The Jordan–Wigner solution of the XY model on a triangle

Each site has a spin ½ with Pauli matrices X, Y, Z, and a string is a product of these. Enclose the lowest eigenvalue E₀ of
  (a) H = −3X₁X₂ − 3X₂X₃ − 3X₁X₃ − Y₁Y₂ − Y₂Y₃ − Y₁Y₃
  (b) H = X₁X₂ + X₂X₃ + X₁X₃ − 2Y₁Y₂ − 2Y₂Y₃ − 2Y₁Y₃
  (c) H = 2X₁X₂ + 2X₂X₃ + 2X₁X₃ − Y₁Y₂ − Y₂Y₃ − Y₁Y₃

(a) Let aⱼ = Z₁⋯Zⱼ₋₁Xⱼ and bⱼ = Z₁⋯Zⱼ₋₁Yⱼ, which all anticommute and square to 1. The parity Π = Z₁Z₂Z₃ commutes with H. Then X₁X₂ = ia₂b₁, X₂X₃ = ia₃b₂, X₁X₃ = −ia₁b₃Π, Y₁Y₂ = ia₁b₂, Y₂Y₃ = ia₂b₃, Y₁Y₃ = −ia₃b₁Π. So H = Σ Mⱼₖ iaⱼbₖ in each sector. Rotating the a's and the b's separately makes M diagonal, so the levels are Σ ±ε over its singular values ε. The level −Σε has Π = sign det M, and each change of a sign flips Π.

For Π = 1, M = [[0, −1, 3], [−3, 0, −1], [1, −3, 0]] and MMᵀ = [[10, −3, 3], [−3, 10, −3], [3, −3, 10]], with characteristic polynomial x³ − 30x² + 273x − 784 = (x − 16)(x − 7)². Its roots x = ε² give
  ε² = 16, so ε = 4
  ε² = 7, so ε = √7, twice
As det M = 28, no mode need be excited. The lowest level is −√7 − √7 − 4 = −4 − 2√7 ≈ −9.2915.

For Π = −1, M = [[0, −1, −3], [−3, 0, −1], [−1, −3, 0]] and MMᵀ = [[10, 3, 3], [3, 10, 3], [3, 3, 10]], with characteristic polynomial x³ − 30x² + 273x − 784 = (x − 16)(x − 7)². Its roots x = ε² give
  ε² = 16, so ε = 4
  ε² = 7, so ε = √7, twice
As det M = −28, no mode need be excited. The lowest level is −√7 − √7 − 4 = −4 − 2√7 ≈ −9.2915.

So E₀ = −4 − 2√7 ≈ −9.2915, and both parities reach it. The term-by-term bound, −12, is 29% too low.

(b) For Π = 1, M = [[0, −2, −1], [1, 0, −2], [2, 1, 0]] and MMᵀ = [[5, 2, −2], [2, 5, 2], [−2, 2, 5]], with characteristic polynomial x³ − 15x² + 63x − 49 = (x − 7)²(x − 1). Its roots x = ε² give
  ε² = 7, so ε = √7, twice
  ε² = 1, so ε = 1
As det M = 7, no mode need be excited. The lowest level is −1 − √7 − √7 = −1 − 2√7 ≈ −6.2915.

For Π = −1, M = [[0, −2, 1], [1, 0, −2], [−2, 1, 0]] and MMᵀ = [[5, −2, −2], [−2, 5, −2], [−2, −2, 5]], with characteristic polynomial x³ − 15x² + 63x − 49 = (x − 7)²(x − 1). Its roots x = ε² give
  ε² = 7, so ε = √7, twice
  ε² = 1, so ε = 1
As det M = −7, no mode need be excited. The lowest level is −1 − √7 − √7 = −1 − 2√7 ≈ −6.2915.

So E₀ = −1 − 2√7 ≈ −6.2915, and both parities reach it. The term-by-term bound, −9, is 43% too low.

(c) For Π = 1, M = [[0, −1, −2], [2, 0, −1], [1, 2, 0]] and MMᵀ = [[5, 2, −2], [2, 5, 2], [−2, 2, 5]], with characteristic polynomial x³ − 15x² + 63x − 49 = (x − 7)²(x − 1). Its roots x = ε² give
  ε² = 7, so ε = √7, twice
  ε² = 1, so ε = 1
As det M = −7, the lowest mode must be excited. The lowest level is −√7 − √7 + 1 = 1 − 2√7 ≈ −4.2915.

For Π = −1, M = [[0, −1, 2], [2, 0, −1], [−1, 2, 0]] and MMᵀ = [[5, −2, −2], [−2, 5, −2], [−2, −2, 5]], with characteristic polynomial x³ − 15x² + 63x − 49 = (x − 7)²(x − 1). Its roots x = ε² give
  ε² = 7, so ε = √7, twice
  ε² = 1, so ε = 1
As det M = 7, the lowest mode must be excited. The lowest level is −√7 − √7 + 1 = 1 − 2√7 ≈ −4.2915.

So E₀ = 1 − 2√7 ≈ −4.2915, and both parities reach it. The term-by-term bound, −9, is 110% too low.